Quadrupole sum rules for the m = 1 state of planar hydrogen, and the bounds that they give

In atomic units and the continuum, H = −½∇² − 1/r in the plane, and ψ is its nodeless state with m = 1, of energy E = −2/9. The operator W = (x + iy)² raises its angular momentum by 2. Let w be the weights of the normalized Wψ on the levels of H, continuum included, and ω their energies above E, in units of 2|E|. From the sums t_k = Σw/ωᵏ, bound the weight C in the continuum; and X = Σww′/(ω + ω′), this channel's dispersion sum for two such systems. Bounds are rounded outwards. Widths are taken from the printed bounds; other table entries, intermediate steps and diagnostics use unrounded values.

With s = 2r/3, the reduced radial function of Wψ is g = s^(7/2) e⁻ˢ, with the moments ⟨s⁻²⟩ = 2/21, ⟨s⁻¹⟩ = 2/7, ⟨s⟩ = 4, ⟨s²⟩ = 18 and ⟨s³⟩ = 90. In its channel, K = (H − E)/(2|E|) acts as K sʲg = [(j + 2)sʲ⁻¹ − ½j(j + 6)sʲ⁻²]g. Its lowest levels are ω₁ = ½(1 − (3/7)²) = 20/49 and ω₂ = ½(1 − (1/3)²) = 4/9, and the continuum starts at ½. Since Kg = 2g/s, t₋₁ = 4/7 and t₋₂ = 8/21.

Inverse powers stay polynomial (Dalgarno–Lewis). Matching from the top power down gives K⁻¹g = (7/12 + s/3)g, K⁻²g = (35/48 + 5s/12 + s²/12)g and K⁻³g = (1127/960 + 161s/240 + 77s²/480 + s³/60)g. So t₁ = 7/12 + 4/3 = 23/12, t₂ = ‖K⁻¹g‖²/‖g‖² = 49/144 + 14/9 + 2 = 187/48, and likewise t₃ = 1583/192, t₄ = 13795/768 and t₅ = 614203/15360. All sums to t₁₈ take 28 ms in exact arithmetic. They are moments in u = 1/ω, which lies between 0 and 49/20. Gauss's rule with k free nodes matches 2k moments, and Radau's, with one more node fixed, matches 2k + 1. If a function's next derivative keeps one sign, so does the error of either.

The continuum is u ≤ 2. Under the weights w, u has mean 23/12 and variance 187/48 − (23/12)² = 2/9. By Cantelli, C ≥ (1/12)²/(2/9 + (1/12)²) = 1/33 ≈ 0.03030. With k = 2, the rule that has a node at 2 puts the rounded weights 0.1952 at 1.060, 0.6275 at 2.000 and 0.1773 at 2.565 (a node may lie outside the spectrum). Its weight below 2, without and with that node, encloses C (Chebyshev–Markov–Stieltjes). The width is that node's weight.
k | last sum used | lower | upper | width/C
1 | t₂ | 0.03 | 1.00 | 193%
2 | t₄ | 0.195 | 0.823 | 125%
3 | t₆ | 0.298 | 0.697 | 79%
4 | t₈ | 0.314 | 0.688 | 74%
5 | t₁₀ | 0.327 | 0.678 | 70%
6 | t₁₂ | 0.369 | 0.630 | 52%
The closed-form spectrum gives C = 0.502093 to six digits (uncertified).

For X, the kernel uu′/(u + u′) has negative even derivatives in each variable, so Gauss's rule for w is too high. That for wω, with the kernel u²u′²/(u + u′), is too low. One node each gives 1/(2t₋₁) = 7/8 ≤ X ≤ t₁/2 = 23/24. Two nodes for w are the roots of 45/16 − 7u/2 + u², with 0.3333 at 1.250 and 0.6667 at 2.250. So X ≤ 0.3333²×0.62500 + 2×0.3333×0.6667×0.80357 + 0.6667²×1.1250 ≈ 0.927. For wω they are 0.2213 at 1.071 and 0.3501 at 2.179.
k | last sum used | lower | upper | width/X
1 | t₁ | 0.875 | 0.959 | 9.1%
2 | t₃ | 0.9241 | 0.9266 | 0.27%
3 | t₅ | 0.925701 | 0.925787 | 0.0093%
4 | t₇ | 0.9257567 | 0.9257604 | 0.00040%
5 | t₉ | 0.92575902 | 0.92575922 | 2.2×10⁻⁵%
The closed-form spectrum gives X = 0.925759 to six digits (uncertified).